Weighted cluster bounds for the pair-hopping model on a branched chain with four sites per cell at n = 1

Spin-½ electrons move on an infinite one-dimensional lattice with sites A, B, C and D in each cell. Each cell's bonds, with the far end's cell offset in brackets, are of three types:
  α: A–B, A–D
  β: A–C
  γ: C–C(1)
Coordination numbers are 3 for A and C, and 1 for B and D.

  H = Σ_bonds [−t T_ij − W P_ij] + Σ_sites (U/2) q_i²,

with T_ij = Σ_σ (c†_iσ c_jσ + h.c.), q_i = n_i − 1 and P_ij = c†_i↑ c†_i↓ c_j↓ c_j↑ + h.c. Here t = 1, W = 0.5 and U = 2. There is n = 1 electron per site, and e is the ground-state energy per site. How well do clusters of 2 to 8 sites bound e from below?

Bounds are rounded outwards (lower ones down, upper ones up), and levels are rounded down unless marked “about”. Gaps and percentages come from the printed numbers.

Single bonds. Sharing each site's terms equally among its bonds writes H as a sum of two-site operators h.
  α, 2 per cell (1 = A, 2 = B): h = −T_12 − 0.5 P_12 + (1/3) q_1² + q_2². With N = 0 to 4 electrons the lowest levels are 4/3, 2/3 − (1/3)√10 ≥ −0.3875, 5/12 − (1/12)√601 ≥ −1.6263, 2/3 − (1/3)√10 ≥ −0.3875 and 4/3.
  β, 1 per cell (1 = A, 2 = C): h = −T_12 − 0.5 P_12 + (1/3)(q_1² + q_2²). The levels are 2/3, −2/3, 1/12 − (1/12)√577 ≥ −1.9185, −2/3 and 2/3.
  γ, 1 per cell (1 = C, 2 = C): the same h as β.
The minima add, so e ≥ [2 × (−1.6263) − 1.9185 − 1.9185]/4 = −1.7724.

Upper bounds come from trial states. Uncorrelated sites, filled at random so as to minimize just the on-site terms, have energy 0. A Hartree–Fock state in a doubled cell (local spins up to 0.34, hardly any net spin) gives e ≤ −0.7938. Matrix-product states of bond dimension 16, 40 and 100 give e ≤ −0.8058, −0.8186 and −0.8217. A gap is the distance from a lower bound to −0.8217, relative to the energy 0.8217 gained over the uncorrelated sites.

Anderson's clusters. Averaging a ground state over the lattice's symmetries keeps its energy and gives equivalent terms equal means. The equivalent sites are B ~ D. So if a cluster operator h has the same total coefficient, for each type of term, as one cell of H, then 4e = ⟨h⟩, which is at least the lowest level λ of h over all sectors of particle number and Sᶻ. Particle–hole symmetry makes a chemical potential unnecessary. A cluster's means refer to the lowest state of h, or to a mixture if there are several. Several clusters (I, II, …) may share h, and then their λ add. In equal sharing, each of them counts once for every symmetric copy that it has per cell. The table gives the lower bound on e when each total is shared equally, and when the shares are optimized. Sites are named by position, so B1 is site B of cell 1.
row | sites | shape | bonds | largest sector | equal weights | optimized | gap | seconds
(a) | A0 B0 C0; A0 C0 C1 | path; path | 1α 1β; 1β 1γ | 9 | −1.3736 | −1.2924 | 57% | 0.1
(b) | A0 B0 C0 C1 | path | 1α 1β 1γ | 36 | −1.2923 | −1.2916 | 57% | <0.1
(c) | A0 B0 C0 D0 C1 | tree | 2α 1β 1γ | 100 | −1.0327 | −1.0318 | 26% | <0.1
(d) | A0 B0 C0 D0 A1 C1 | tree | 2α 2β 1γ | 400 | −1.0567 | −1.0064 | 22% | 0.2
(e) | C0 A1 B1 C1 D1 C2 | tree | 2α 1β 2γ | 400 | −0.9031 | −0.8764 | 6.7% | 0.2
(f) | A0 B0 C0 D0 A1 B1 C1 | tree | 3α 2β 1γ | 1225 | −1.0958 | −1.0064 | 22% | 1
(g) | A0 C0 A1 B1 C1 D1 C2 | tree | 2α 2β 2γ | 1225 | −1.0218 | −0.8764 | 6.7% | 1
(h) | A0 B0 C0 D0 A1 B1 C1 D1 | tree | 4α 2β 1γ | 4900 | −1.0061 | −1.0061 | 22% | 1
(i) | C0 A1 B1 C1 D1 A2 C2 C3 | tree | 2α 2β 3γ | 4900 | −0.9740 | −0.8671 | 5.5% | 9
With equal weights (d), (f), (g), (h) and (i) each lose to some smaller cluster. Optimized, (e) with 6 sites beats every equal-weight row.

Number the sites as listed, from 1. Row (a) has bonds α 12, β 13 in I and β 12, γ 23 in II. Its optimized weights round to
  h on I = −2 T_12 − 0.66 T_13 − P_12 − 0.31 P_13 + q_1² + 2 q_2² − 0.02 q_3².
  h on II = −0.34 T_12 − T_23 − 0.19 P_12 − 0.5 P_23 + 0.67 q_2² + 0.35 q_3².
With 0, 1, 2, … electrons the lowest levels are about 2.98, −0.63, −3.315, −3.314, −3.315, −0.63, 2.98 on I; 1.02, −0.55, −1.854, −1.855, −1.854, −0.55, 1.02 on II. The proved minima give e ≥ [−3.3153 − 1.8550]/4 ≥ −1.2926. A separate certificate, not shown, has less rounded coefficients, and its own minima over all particle numbers give −1.2924.

Row (c) has bonds α 12 14, β 13, γ 35. Its optimized weights round to
  h = −2(T_12 + T_14)/2 − T_13 − T_35 − (P_12 + P_14)/2 − 0.5 P_13 − 0.5 P_35 + q_1² + 2(q_2² + q_4²)/2 + 0.89 q_3² + 0.11 q_5².
The levels are about 4.00, 1.22, −1.27, −2.51, −3.60, −4.127, −3.60, −2.51, −1.27, 1.22, 4.00. The proved minimum gives e ≥ −4.1270/4 ≥ −1.0318.

Row (d) has bonds α 12 14, β 13 56, γ 36. Its optimized weights round to
  h = −2(T_12 + T_14)/2 − 0.71 T_13 − 0.29 T_56 − T_36 − (P_12 + P_14)/2 − 0.38 P_13 − 0.12 P_56 − 0.5 P_36 + 1.01 q_1² − 0.01 q_5² + 2(q_2² + q_4²)/2 + 0.55 q_3² + 0.45 q_6².
The levels are about 4.00, 1.41, −0.86, −2.24, −3.46, −4.027, −4.025, −4.027, −3.46, −2.24, −0.86, 1.41, 4.00. The proved minimum gives e ≥ −4.0273/4 ≥ −1.0069. A separate certificate with less rounded coefficients gives −1.0064.

Row (e) has bonds α 23 25, β 24, γ 14 46. In its certificate, h is the sum over rows of the coefficient times the average of the operators.
operators | equal share | mean at equal shares (uncertified) | optimized coefficient, rounded
q_i² on C, total 1:
  q_1², q_6² | 2/3 | 0.25 | 0.02
  q_4² | 1/3 | 0.45 | 0.98
The terms that leave no choice add −2(T_23 + T_25)/2 − T_24 − (T_14 + T_46)/2 + q_2² + 2(q_3² + q_5²)/2 − (P_23 + P_25)/2 − 0.5 P_24 − 0.5(P_14 + P_46)/2.
The levels are about 4.00, 1.24, −1.20, −2.25, −3.00, −3.505, −3.506, −3.505, −3.00, −2.25, −1.20, 1.24, 4.00. The proved minimum gives e ≥ −3.5060/4 = −0.8765. A separate certificate with less rounded coefficients gives −0.8764. Equal weights let ⟨q_4²⟩ exceed ⟨q_1²⟩ by 0.20, and the optimum brings both to about 0.41.

Reweighting (e) gains 0.0267, or 33% of its gap at equal weights.

The gap 0.0547 of (e) splits among the terms of H by the difference of their uncertified means:
term | coefficient per site | mean in the bound | in the best trial state | part of the gap
T_ij on α bonds | −0.5 | 1.217 | 1.229 | −0.006
T_ij on β bonds | −0.25 | 0.815 | 0.744 | 0.018
T_ij on γ bonds | −0.25 | 1.254 | 1.087 | 0.042
q_i² on A | 0.25 | 0.410 | 0.406 | −0.001
q_i² on B and D | 0.5 | 0.234 | 0.229 | −0.003
q_i² on C | 0.25 | 0.406 | 0.401 | −0.001
P_ij on α bonds | −0.25 | 0.161 | 0.164 | −0.001
P_ij on β bonds | −0.125 | 0.082 | 0.070 | 0.002
P_ij on γ bonds | −0.125 | 0.170 | 0.130 | 0.005

Result: −0.8671 ≤ e ≤ −0.8217, a gap of 5.5%. The lower bound comes from row (i), by a separate certificate that is not shown. The best mean-field energy found, −0.7938, is too high by 0.0279 to 0.0733.